Boundary terms in a cluster bound for the Kondo lattice model on the square lattice at n = 1

Spin-½ electrons move on an infinite two-dimensional lattice. Each site i also has a localized spin ½, labelled i′. The bond vectors, in the lattice basis, are (1,0), (0,1). Each site has four bonds.

  H = −Σ_bonds t T_ij + Σ_sites J_K S_i·S_i′,

with T_ij = Σ_σ (c†_iσ c_jσ + h.c.) and S_i the spin at i. Here t = 1 and J_K = 3. There is n = 1 electron per site, and e is the ground-state energy per site.

Take the cluster 00 01 02 11, with sites numbered 1 to 4 in that order. Sites are named by position, so 10 is the site at (1,0). Which equalities between the means of equivalent operators raise its lower bound on e most, once the weights of H's own terms are optimized?

Bounds are rounded outwards (lower ones down, upper ones up). Gaps and percentages come from the printed numbers.

Averaging a ground state over the lattice's symmetries keeps its energy and gives equivalent terms equal means. So if a cluster operator h has the same total coefficient, for each type of term, as one cell of H, then e = ⟨h⟩, which is at least the lowest level λ of h over all sectors of particle number and Sᶻ. Particle–hole symmetry makes a chemical potential unnecessary. A cluster's means refer to the lowest state of h, or to a mixture if there are several. The cluster has the bonds 12 23 24. Equal weights give
  h = −(2/3)(T_12 + T_23 + T_24) + 0.75(S_1·S_1′ + S_2·S_2′ + S_3·S_3′ + S_4·S_4′),
and e ≥ −3.4140. The largest sector has 346 states. Some of the means that should agree are (uncertified)
  S_1·S_1′ −0.550, S_2·S_2′ −0.242, S_4·S_4′ −0.550.
The optimized weights round to
  h = −2(T_12 + T_23 + T_24)/3 + 0.03(S_1·S_1′ + S_3·S_3′ + S_4·S_4′)/3 + 2.97 S_2·S_2′.
With 0, 1, 2, … electrons the lowest levels are about 0.00, −2.72, −2.947, −2.953, −2.959, −2.953, −2.947, −2.72, 0.00. The proved minimum gives e ≥ −2.9586.

Upper bounds come from trial states. Uncorrelated sites, filled at random so as to minimize just the on-site terms, have energy −2.25. A Fermi sea among frozen local spins (hardly any net spin) gives e ≤ −1.8822. Separate strips holding 4/5 of the bonds, in matrix-product states of bond dimension 120, give e ≤ −2.6018. A gap is the distance from a lower bound to −2.6018, relative to the energy −2.25 + 2.6018 = 0.3518 gained over the uncorrelated sites.

If operators F and G are equivalent in the lattice, a multiple of F − G may be added to h, and the best one forces ⟨F⟩ = ⟨G⟩. Below, operators are averaged over the permutations generated by (1 3). We write q_i = n_i − 1. For the five types of operator whose means disagree most, among simple ones on up to three orbitals, imposing just the most violated relation gives
  q_2² − q_1², with mean 0.089: e ≥ −2.9561;
  q_1² S_2·S_2′ − q_2² S_4·S_4′, with mean 0.069: e ≥ −2.9560;
  q_2² S_1·S_2′ − q_4² S_2·S_4′, with mean 0.049: e ≥ −2.9548;
  S_1·S_2′ − S_2·S_4′, with mean 0.048: e ≥ −2.9575;
  q_4² S_2′·S_4′ − q_2² S_1′·S_2′, with mean 0.046: e ≥ −2.9578.
Each step below makes such trials and keeps the best, reoptimizing all coefficients. An arrow is a translation, and ~ another symmetry.
step | F | G | their sites | ⟨F⟩, ⟨G⟩ before | both after | lower bound | its rise as a share of the starting gap
1 | q_2² S_1·S_2′ | q_4² S_2·S_4′ | 01 00 ~ 11 01 | 0.035, −0.014 | 0.007 | −2.9548 | 1.1%
2 | S_1′·S_2′ | S_2′·S_4′ | 00 01 ~ 01 11 | −0.118, −0.281 | −0.137 | −2.9477 | 2.0%
3 | q_2² S_2′·S_4 | q_1² S_1′·S_2 | 01 11 ~ 00 01 | 0.008, −0.013 | −0.011 | −2.9457 | 0.6%
4 | S_2·S_4′ | S_2′·S_4 | 01 11 ~ 01 11 | 0.057, 0.034 | 0.055 | −2.9435 | 0.6%
5 | q_2² | q_4² | 01 → 11 | 0.268, 0.251 | 0.267 | −2.9432 | 0.1%
6 | q_2² S_2′·S_4′ | q_4² S_2′·S_4′ | 01 11 ~ 11 01 | −0.060, −0.068 | −0.056 | −2.9429 | 0.1%
7 | S_1′·S_2 | S_1·S_2′ | 00 01 ~ 00 01 | 0.054, 0.041 | 0.061 | −2.9406 | 0.6%
8 | q_2² S_1′·S_2′ | q_1² S_1′·S_2′ | 01 00 ~ 00 01 | −0.064, −0.073 | −0.066 | −2.9393 | 0.4%
9 | q_2² | q_1² | 01 → 00 | 0.268, 0.245 | 0.267 | −2.9382 | 0.3%

Optimizing the weights of H's terms imposes 3 relations and gives −2.9586. Whole families (on any orbitals, primed or not), with P_ij = c†_i↑ c†_i↓ c_j↓ c_j↑ + h.c., X_ij = Σ_σ (c†_iσ c_jσ + h.c.)(n_i,−σ − ½), Y_ij = Σ_σ (c†_iσ c_jσ + h.c.)(n_i,−σ − n_j,−σ)² and S_ij = ½ c†_i σ c_j + h.c. (σ being the Pauli matrices), add to that:
family | more relations | lower bound | share of that gap closed
+ q_k² S_i·S_j | 17 | −2.9447 | 3.9%
+ S_i·S_j | 6 | −2.9511 | 2.1%
+ q_i² | 2 | −2.9540 | 1.3%
+ the families on up to two orbitals together | 13 | −2.9502 | 2.4%
+ the families on up to three orbitals together | 32 | −2.9363 | 6.3%
The single families' largest mismatches at the optimized weights are q_1² S_2·S_2′ −0.030 against q_2² S_1·S_1′ −0.099; S_1·S_2′ 0.128 against S_2·S_4′ 0.080; q_2² 0.257 against q_1² 0.168.
The families q_i q_j, P_ij, X_ij, Y_ij, q_i² q_j², S_k·S_ij and q_k² T_ij, with seven relations in all, gain next to nothing alone and have no row. The last row took 1 s from a warm start, and the nine chosen relations reach 91% of its gain over their starting point.

The gap 0.3345 of the best bound splits among the terms of H by the difference of their uncertified means:
term | coefficient per site | mean in the bound | in the best trial state | part of the gap
S_i·S_i′ | 3 | −0.477 | −0.640 | −0.489
T_ij | −2 | 0.753 | 0.341 | 0.824

Result: −2.9363 ≤ e ≤ −2.6018, a gap of 95%. The lower bound comes from adding the families on up to three orbitals together, by a separate certificate that is not shown.